Weighted clusters for the spin-1 Heisenberg model on a partly bond-decorated Shastry–Sutherland lattice, J = (0.2, 0.6, 1)

Spins 1 sit on the infinite Shastry–Sutherland lattice with an extra site on each bond of one kind. Its 2D cell has twelve sites (A1 to A4, B1 to B8), and B2(0,−1) is B2 shifted by (0,−1) cells. Each cell's 18 bonds form three symmetry classes:
class 1, J₁ = 0.2: A1–B2, A1–B5, A2–B1, A2–B3, A3–B7, A3–B8, A4–B4, A4–B6 (making three-site paths)
class 2, J₂ = 0.6: A1–B1, A1–B4, A2–B2(0,−1), A2–B7(−1,0), A3–B3, A3–B6, A4–B5(1,0), A4–B8(0,1) (making three-site paths)
class 3, J₃ = 1: A1–A3(−1,1), A2–A4 (original bonds, making dimers)
H = Σ J Sᵢ·Sⱼ counts each bond once, with ħ = 1. Bound the ground-state energy per site, e.

Bounds are rounded outwards (lower ones down, upper ones up). Unless stated otherwise, gaps and percentages come from the printed numbers.

Let c₁, c₂, c₃ be the means of ⟨S·S⟩ over each class. Then e = (2/15)c₁ + 0.4 c₂ + (1/6)c₃. Adding angular momenta shows 2c₂ + c₃ ≥ −4 on a three-arm star (A1, B1, B4, A3(−1,1)), 2c₁ + 2c₂ ≥ −5 on a four-arm star (A1, B1, B2, B4, B5) and c₁ + 2c₂ + c₃ ≥ −5 on a four-arm star (A1, B1, B2, B4, A3(−1,1)). Multiplying by 0.1, 1/30 and 1/15 and summing gives e ≥ −0.9000.

Any state bounds e from above. These repeat a unit along the given cell vectors, perhaps with commuting or disjoint gates on top, so that interval arithmetic can evaluate them on the infinite lattice.
optimized unit | repeated by | e ≤
24 unentangled spins | (1,0) (0,2) | −0.5988
24 spins with 36 commuting gates exp(−iθSᶻSᶻ), one a bond, in local axes | (1,0) (0,2) | −0.7283
four 6-site clusters | (1,0) (0,2) | −0.7588
four 6-site clusters joined by eight 3-site gates | (1,0) (0,2) | −0.7641

For Anderson's cluster bound, spread one cell's total couplings, 1.6 for c₁, 4.8 for c₂ and 2 for c₃, over the matching terms in a cluster, to make an operator W. Averaged over its symmetry copies, ⟨W⟩ = 12e in the ground state, so e ≥ λ/12 for its lowest eigenvalue λ. The weights can be tuned, and other terms added with weights that cancel over equivalent places, since neither changes that average. These are five of 38 clusters tried with tuned weights, each the best trade-off of bound and simplicity in its size range, except IV, picked as a weaker contrast:
I, a class-1 bond with three of its five neighbours: A1, B2, B4, B1, A3(−1,1)
II, A1 with its five neighbours: A1, A3(−1,1), B2, B5, B1, B4
III, A1 with its five neighbours and two further sites: A1, A3(−1,1), B2, B5, B1, B4, A2, A4
IV, a class-3 bond with four of its eight neighbours and two further sites: A1, A3(−1,1), B2, B5, B7(−1,1), B8(−1,1), A2(0,1), A4(−1,0)
V, A1 with its five neighbours and four further sites: A1, A3(−1,1), B2, B5, B1, B4, B7(−1,1), B8(−1,1), A2(0,1), A4(−1,0)

The table has certified lower bounds on e, with the number of free weights in brackets. The gap is from a row's best bound to the best trial state's energy, relative to that energy's magnitude, 0.7641.
cluster | sites | bonds by class | equal weights | tuned weights | added pair terms | added four-site terms | gap | seconds
I | 5 | 1+2+1 | −0.8793 | −0.8793 (1) | −0.8793 (4) | −0.8793 (5) | 15% | <0.1
II | 6 | 2+2+1 | −0.8664 | none free | none free | none free | 13% | <0.1
III | 8 | 4+2+2 | −0.8824 | −0.8473 (2) | −0.7876 (6) | none free | 3.1% | 1
IV | 8 | 4+4+1 | −0.9447 | none free | none free | none free | 24% | <0.1
V | 10 | 4+6+1 | −0.8561 | −0.8287 (3) | −0.7824 (16) | not run | 2.4% | 36
On V, tuned weights close 30% of the gap from −0.8561 and added pair terms 50%. The 6 sites of II beat the 8 of IV by 0.0783.

Number the sites of V from 1 to 10. Each row's terms share its weight evenly.
for | terms | equal weight | mean in a ground state of that W | tuned weight
c₁ | 1–3, 1–4 | 0.8 | −0.229 | 1.1
c₁ | 2–7, 2–8 | 0.8 | −0.796 | 0.5
c₂ | 1–5, 1–6 | 1.6 | −1.149 | 3.3
c₂ | 3–9, 4–10 | 1.6 | −1.484 | 0.7
c₂ | 7–9, 8–10 | 1.6 | −1.359 | 0.8
c₃ | 1–2 | 2 | −1.534 | 2
Equal weights let c₂ be −1.484 on 3–9 but −1.149 on the equivalent 1–5. Tuning gives these two terms the weights 0.35 and 1.7, and both means become −1.286 in a mixture of the tuned W's lowest states. For total Sᶻ = 0, 1, 2, 3, 4, W's lowest levels are −9.9486, −9.9486, −9.9486, −9.9376, −9.8317, and no other sector goes below the least of them. With these rounded weights, interval Cholesky factorization proves W ≥ −9.9487, so e ≥ −0.8291. The table's −0.8287 comes from a separate certificate, with the weights tuned to seven decimals.

That optimum still tells apart operators that the lattice makes equivalent. Added terms equalize the sets (a), (b) and (c) in turn, each the best of up to four tried, using three of the 13 further free weights.
set | added terms | mean just before its turn | weight
(a) | S·S on 3–7, 4–8 | 0.300 | −1.22
(a) | S·S on 5–6 | 1.000 | 1.22
(b) | S·S on 1–7, 1–8 | 0.021 | −0.65
(b) | S·S on 2–3, 2–4 | 0.216 | 0.65
(c) | (S·S)² on 1–7, 1–8 | 1.262 | 0.32
(c) | (S·S)² on 2–3, 2–4 | 1.145 | −0.32
The six earlier weights are now 1.78, −0.18, 4.76, 0.02, 0.02, 2. With this rounding, W ≥ −9.3977, so e ≥ −0.7832, a gain of 0.0459. With unrounded weights, the three steps bring 82%, 14% and 4% of the gain. The table's −0.7824 comes from a separate certificate, with all 16 free weights tuned to seven decimals.

The best lower bound is the table's entry for V with added pair terms, whose certificate isn't printed. So −0.7824 ≤ e ≤ −0.7641, which is 0.1653 to 0.1836 below the unentangled state's −0.5988. Diagonalizing 12 sites with periods (1,0) (0,1) gives an uncertified −0.7703.
uncertified mean | optimum of cluster V | best trial state | difference × coefficient in e
c₁ | −0.4002 | −0.2513 | 0.0199
c₂ | −1.3303 | −1.3225 | 0.0031
c₃ | −1.1816 | −1.2098 | −0.0047
The last column adds up to 0.0183, which is cluster V's gap.

Retuning cluster III, without added terms, at other values of J₁ gives these bounds, beside its uncertified means:
J₁ | e ≥ | c₁ | c₂ | c₃
−0.4 | −0.9016 | 0.68 | −1.35 | −1.07
−0.2 | −0.8181 | 0.56 | −1.38 | −1.15
0 | −0.7568 | 0.04 | −1.37 | −1.26
0.4 | −0.9705 | −1.02 | −1.29 | −1.09
0.6 | −1.1131 | −1.11 | −1.20 | −1.13
1 | −1.4336 | −1.28 | −1.04 | −1.00
Used as a trial state at another J₁, the original ground state has energy e + ((2/3)c₁)(J₁ − 0.2), which can't be below that row's bound. Since e ≤ −0.7641, J₁ = 1 gives c₁ ≥ (−1.4336 + 0.7641)/(8/15) ≥ −1.256 and J₁ = 0 gives c₁ ≤ (−0.7568 + 0.7641)/(−2/15) ≤ −0.054.